Ground-state energy of soft matter in the plane with the flat-topped repulsion exp(−(r/1.45)³)

Identical classical particles lie in the plane at mean density 1, with the pair energy v(r) = exp(−(r/1.45)³). They may coincide. Bound e₀, the infimum of the energy per particle e over all periodic configurations, with any cell and any number of particles in it.

Bounds are rounded outwards (lower ones down, upper ones up). Unless stated otherwise, gaps come from the printed bounds.

Poisson summation gives, for any smooth and rapidly falling radial h,
e = [ĥ(0) − h(0)]/2 + ½ Σ n (v − h)(r) + ½ Σ m ĥ(k),
where n is the mean number of partners at distance r, m ≥ 0 is the Bragg intensity at |k| > 0 (1 for each reciprocal vector of a lattice), and transforms use exp(−2πik·x). The first term is Cohn and Kumar's bound if h ≤ v and ĥ ≥ 0. Numerically v̂(0) = 5.9628, and v̂ dips to −0.17 at k = 0.55, so h = v isn't allowed. The triangular crystal has its first Bragg shell at 1.075, and putting that at the dip would take (1.075/0.55)² = 3.8 particles per site.

The best trial crystal from a wider scan, and four of its rivals, with each pair on a site costing v(0) = 1. Both v and e use the unrounded r, and e covers all shells, with the tail bounded.
crystal | per site | first three r (n) on other sites | v(r) | e, at most
triangular | 4 | 2.149 (24), 3.722 (24), 4.298 (24) | 0.0385, 4.5×10⁻⁸, 4.9×10⁻¹² | 1.96249
square | 4 | 2 (16), 2.828 (16), 4 (16) | 0.0725, 0.000598, 7.6×10⁻¹⁰ | 2.085
triangular | 3 | 1.861 (18), 3.224 (18), 3.722 (18) | 0.121, 1.69×10⁻⁵, 4.5×10⁻⁸ | 2.087
square | 3 | 1.732 (12), 2.449 (12), 3.464 (12) | 0.182, 0.00806, 1.20×10⁻⁶ | 2.140
triangular | 5 | 2.403 (30), 4.162 (30), 4.806 (30) | 0.0106, 5.4×10⁻¹¹, <10⁻¹² | 2.159

A certificate of degree 3. With x = 0.25πr² and y = πk²/0.25, the transform takes x, x², x³ times e⁻ˣ to 1 − y, 2 − 4y + y², 6 − 18y + 9y² − y³ times 0.25^(−1) e⁻ʸ. So
h = (0.9998 + 0.2074x + 0.1487x² − 0.04746x³) e⁻ˣ has
ĥ = 0.25^(−1) (1.21984 + 0.05208y − 0.27844y² + 0.04746y³) e⁻ʸ.
Interval arithmetic proves h ≤ v and ĥ ≥ 0. It's nearly tight at r = 0 (v = 1.000, h = 0.9998), r = 2.12 (v = 0.04392, h = 0.04388) and k = 0.55 (ĥ = 0.00011). With ĥ(0) = 4.8794 it gives e₀ ≥ 1.939.

Higher degrees, verified in the same way, with the best of five widths. Gaps are relative to the correlation energy, 1.019, by which the upper bound undercuts the 2.981 of uncorrelated particles. The shells (uncertified) are the first with a weight over 0.001 in the relaxed optimum, the cheapest n, m ≥ 0 that obey Poisson's formula to that degree. No configuration need have them.
degree | x/πr² | r (n) | k (m) | lower bound | gap | seconds (for that width)
3 | 0.25 | 0 (2.82), 2.118 (24) | 0.554 (6.28) | 1.9409 | 2.1% | 0.04
7 | 0.25 | 0 (2.85), 2.11 (23.2), 3.77 (36) | 0.548 (6.03), 0.979 (9.38) | 1.95699 | 0.54% | 0.09
15 | 0.25 | 0 (2.85), 2.109 (23.1), 3.656 (23.4) | 0.548 (6), 0.949 (6.08) | 1.95866 | 0.38% | 0.1
27 | 0.4 | 0 (2.85), 2.109 (23.1), 3.653 (23.1) | 0.548 (6), 0.948 (6) | 1.95869 | 0.37% | 0.2
Degree 41 gave no better verified bound. So 1.95869 ≤ e₀ ≤ 1.96249.

The gap, from unrounded values, shell by shell in the best trial state:
shell | n or m | share of gap
r = 0 | 3 | under 0.1%
r = 2.149 | 24 | 43.4%
r = 3.722 | 24 | 1.5%
k = 0.537 | 6 | 50.6%
k = 0.931 | 6 | 2.6%
k = 1.075 | 6 | 0.8%
Farther shells supply 1.1%.

The last h also proves e₀ ≥ 2.45869ρ − 0.5 at every density ρ. If no two particles are closer than r₀, h ≤ v is only needed beyond it, and degree 41 gives e ≥ 1.96082 for r₀ = 0.05 and e ≥ 1.96707 for r₀ = 0.1. So no configuration that keeps all particles 0.1 apart can reach e₀.